Driven Jaynes–Cummings model: fifth level of a sector

A doublet (σz = ±1, σ₊ = σ₋† = |↑⟩⟨↓|) couples to an untruncated oscillator a. In units of a's quantum,
H = a†a + 0.25σz + 0.8(aσ₊ + a†σ₋) + (σ₊ + σ₋).
Enclose the fifth-lowest eigenvalue E among the states that H connects to |0,↓⟩ (no quanta).

Bounds are rounded outwards (lower ones down, upper ones up). Gaps come from the printed numbers.

aσ₊ annihilates |0,↓⟩, and σ₊ and a†σ₋ alternately generate |0,↓⟩, |0,↑⟩, |1,↓⟩, |1,↑⟩, |2,↓⟩, …. In this chain d(n) = ⟨n|H|n⟩ and β(n) = ⟨n−1|H|n⟩², counting sites from 0.
|j,↓⟩: d(2j) = j − 0.25, β(2j) = 0.64j.
|j,↑⟩: d(2j+1) = j + 0.25, β(2j+1) = 1.
Thus d = −0.25, 0.25, 0.75, 1.25, 1.75, 2.25, 2.75, 3.25, … and β = 0, 1, 0.64, 1, 1.28, 1, 1.92, 1, ….

For any weight q > 0, a link can lower the energy by at most qψ(n)² + (β/q)ψ(n−1)², by a completed square. So H ≥ diag R, with R(n) = d(n) − q(n) − β(n+1)/q(n+1) and q(0) = 0. For the tail, q(2j) = 0.4j and q(2j+1) = 1 give
R(2j) = j − 0.25 − 0.4j − 1 = 0.6j − 1.25,
R(2j+1) = j + 0.25 − 1 − 1.6 = j − 2.35.
Beyond site 13, R(n) ≥ R(14) = 2.95 ≥ x = 1.466, so there the pivots of H − x, eliminated inwards by p(n) = d(n) − x − β(n+1)/p(n+1), are at least q(n). From q(14) = 2.8, rounding down:
p(13): 4.784 − 4.48/2.8 → 3.184
p(12): 4.284 − 1/3.184 → 3.969
p(11): 3.784 − 3.84/3.969 → 2.816
p(10): 3.284 − 1/2.816 → 2.928
p(9): 2.784 − 3.2/2.928 → 1.691
p(8): 2.284 − 1/1.691 → 1.692
p(7): 1.784 − 2.56/1.692 → 0.27
p(6): 1.284 − 1/0.27 → −2.42
p(5): 0.784 + 1.92/2.42 → 1.577
p(4): 0.284 − 1/1.577 → −0.351
p(3): −0.216 + 1.28/0.351 → 3.43
p(2): −0.716 − 1/3.43 → −1.008
p(1): −1.216 + 0.64/1.008 → −0.582
p(0): −1.716 + 1/0.582 → 0.002
With four negative pivots, Sylvester's law of inertia allows at most four levels below x, so E ≥ 1.466.

Cutting the chain after site 13 can only raise each level (Ritz). At x = 1.468, rounding up:
p(13): 4.782 → 4.782
p(12): 4.282 − 1/4.782 → 4.073
p(11): 3.782 − 3.84/4.073 → 2.84
p(10): 3.282 − 1/2.84 → 2.93
p(9): 2.782 − 3.2/2.93 → 1.69
p(8): 2.282 − 1/1.69 → 1.691
p(7): 1.782 − 2.56/1.691 → 0.269
p(6): 1.282 − 1/0.269 → −2.435
p(5): 0.782 + 1.92/2.435 → 1.571
p(4): 0.282 − 1/1.571 → −0.354
p(3): −0.218 + 1.28/0.354 → 3.398
p(2): −0.718 − 1/3.398 → −1.012
p(1): −1.218 + 0.64/1.012 → −0.585
p(0): −1.718 + 1/0.585 → −0.008
Five are negative, so E < 1.468.

Likewise, with more digits and enough sites to converge, for levels 1 to 6:
level | uncoupled | lower | upper
1 | −0.25 | −1.2190 | −1.2189
2 | 0.25 | −0.3737 | −0.3736
3 | 0.75 | 0.3982 | 0.3983
4 | 1.25 | 0.9425 | 0.9426
5 | 1.75 | 1.4668 | 1.4669
6 | 2.25 | 1.8723 | 1.8724
Levels 5 and 6 stay at least 0.405 apart.

Levels 4 to 6 have the mean spacing D ≈ 0.465. Each row is a separate certificate, whose pivots keep more digits than the worked ones.
last site kept | lower (pivots) | upper (chain cut there) | gap/D | time
4 | −0.35 (tail) | 2.90 | 7.0 | 3 ms
6 | 0.65 (tail) | 1.78 | 2.4 | 3 ms
8 | 1.37 | 1.55 | 0.39 | 3 ms
10 | 1.444 | 1.474 | 0.065 | 4 ms
13 | 1.466825 | 1.466896 | 1.5e-4 | 3 ms
16 | 1.466864460 | 1.466864509 | 1.1e-7 | 4 ms
(tail): set by the least R further out.

The uncertified eigenvector's largest weights are 19% on |3,↑⟩, 19% on |0,↑⟩ and 17% on |4,↓⟩, with ⟨a†a⟩ ≈ 2.11 and ⟨σz⟩ ≈ −0.001.